Entropy of a three-state model with anisotropic exclusions on the square lattice

Each site of the infinite square lattice is in one of the states a, b, c. Neighbours along x may not form the pairs bb, bc or cc, and neighbours along y may not form the pairs ab or cc, in either order. All allowed configurations have weight 1. Bound κ = lim Z^(1/N), where Z sums these weights on a rectangle of N sites with free boundaries. The entropy per site is ln κ.

Bounds are rounded outwards (lower ones down, upper ones up). Gaps and percentages come from the printed numbers.

Let λₙ and μₙ be the growth factors of Z per row on an open strip and on a cylinder, with rows of n sites along y. Building Z column by column instead uses a matrix S that is symmetric, because the weights are mirror symmetric. Rayleigh's principle for S, with half of a strip as trial vector, gives κ^(n−m) ≥ λₙ/λₘ for odd m < n, and tr Sⁿ gives κⁿ ≤ μₙ for even n (Calkin–Wilf).

Each growth factor is the top eigenvalue of a transfer matrix T. Rows equivalent under spatial symmetry form one class, as do those joined by a slash, which continue alike. Entry (i, j) sums the weights of all rows of class j that can follow one of class i. Rows that are forbidden, or that nothing can follow, are left out.

Strip of 1, on a, b, c: T = [1 1 1; 1 0 0; 1 0 0], so λ₁ = 2.
Strip of 2, on aa, ac, bb/bc: T = [1 2 3; 1 1 0; 1 0 0], so λ₂ = 3. Closing it changes nothing, so μ₂ = λ₂.
Strip of 3, on aaa, aac, aca, acb, bbb/bbc/bcb/cbc, cac: T = [1 2 1 2 5 1; 1 1 1 1 0 0; 1 2 0 0 0 1; 1 1 0 0 0 0; 1 0 0 0 0 0; 1 0 1 0 0 0] has the characteristic factor x⁴ − 3x³ − 10x² + 11x + 5, so λ₃ ≈ 4.6022.
Cylinder of 3, on aaa, aac, bbb/bbc: T = [1 3 4; 1 2 0; 1 0 0] has the characteristic factor x³ − 3x² − 5x + 8, so μ₃ ≈ 3.7637.
Strip of 4, on aaaa, aaac, aaca, aacb, acac, acbb/acbc, bbbb/bbbc/bbcb/bcbc/cbbc, bcac, caac: T = [1 2 2 2 2 4 8 2 1; 1 1 2 1 1 2 0 0 0; 1 2 1 1 1 0 0 1 1; 1 1 1 1 0 0 0 0 0; 1 1 1 0 1 0 0 0 0; 1 1 0 0 0 0 0 0 0; 1 0 0 0 0 0 0 0 0; 1 0 1 0 0 0 0 0 0; 1 0 2 0 0 0 0 0 0] maps (42, 22, 22, 14, 14, 9, 6, 9, 12) to (300, 154, 157, 100, 100, 64, 42, 64, 86), so 154/22 ≤ λ₄ ≤ 86/12. Numerically, λ₄ ≈ 7.1067.
Cylinder of 4, on aaaa, aaac, acac, acbc, bbbb/bbbc/bcbc: T = [1 4 2 4 7; 1 3 1 1 0; 1 2 1 0 0; 1 1 0 0 0; 1 0 0 0 0] maps (24, 13, 10, 6, 4) to (148, 79, 60, 37, 24), so 60/10 ≤ μ₄ ≤ 37/6. Numerically, μ₄ ≈ 6.1013.
Cylinder of 6, on aaaaaa, aaaaac, aaacac, aaacbc, aacaac, aacbbc, acacac, acacbc, acbbbc/acbcbc, bbbbbb/bbbbbc/bbbcbc/bbcbbc/bcbcbc: T = [1 6 6 6 3 6 2 6 12 18; 1 5 4 3 2 2 1 2 2 0; 1 4 3 1 1 0 1 1 0 0; 1 3 1 1 0 0 0 0 0 0; 1 4 2 0 2 0 0 0 0 0; 1 2 0 0 0 0 0 0 0 0; 1 3 3 0 0 0 1 0 0 0; 1 2 1 0 0 0 0 0 0 0; 1 1 0 0 0 0 0 0 0 0; 1 0 0 0 0 0 0 0 0 0] maps (255, 141, 97, 59, 84, 38, 74, 45, 28, 18) to (3595, 1989, 1372, 834, 1181, 537, 1043, 634, 396, 255), so 1181/84 ≤ μ₆ ≤ 255/18. Numerically, μ₆ ≈ 14.112.

Each eigenvalue lies between a Rayleigh quotient and the largest ratio (Tv)ᵢ/vᵢ of a positive vector (Collatz–Wielandt), and what follows uses those enclosures unrounded, or the exact values. The table takes the best m, and gives the least gap so far in ln κ over the entropy, Δ ≈ 0.439 per site.
n | m | κ ≥ | κ ≤ | gap/Δ | time
2 | 1 | 1.5000 | 1.7321 | 33% | <0.01 s
3 | 1 | 1.5169 | – | 30% | <0.01 s
4 | 3 | 1.5441 | 1.5717 | 4.0% | <0.01 s
5 | 3 | 1.5465 | – | 3.7% | <0.01 s
6 | 5 | 1.5504 | 1.5546 | 0.62% | <0.01 s
7 | 5 | 1.5508 | – | 0.56% | <0.01 s
8 | 7 | 1.55135 | 1.55204 | 0.10% | 0.05 s
9 | 7 | 1.55139 | – | 0.095% | 0.04 s
10 | 9 | 1.55146 | 1.55161 | 0.022% | 0.8 s
11 | 9 | 1.55147 | – | 0.021% | 0.7 s
12 | 11 | 1.551485 | 1.551513 | 0.0041% | 8 s

In ln κ, the row n = 4 lies 1.1% of Δ below the best lower bound and 2.9% above the best upper one, whereas the naive λ₄^(1/4) = 1.633 lies 12% above the upper. Strips and cylinders with rows along x give 1.5488 ≤ κ ≤ 1.5517 up to n = 8.

Altogether 0.439212 ≤ ln κ ≤ 0.439231. Averaging each interaction independently, like Pauling, gives κ ≈ 3 × 2/3 × 5/9 = 1.1111, whose logarithm lies 76% of Δ below the lower bound.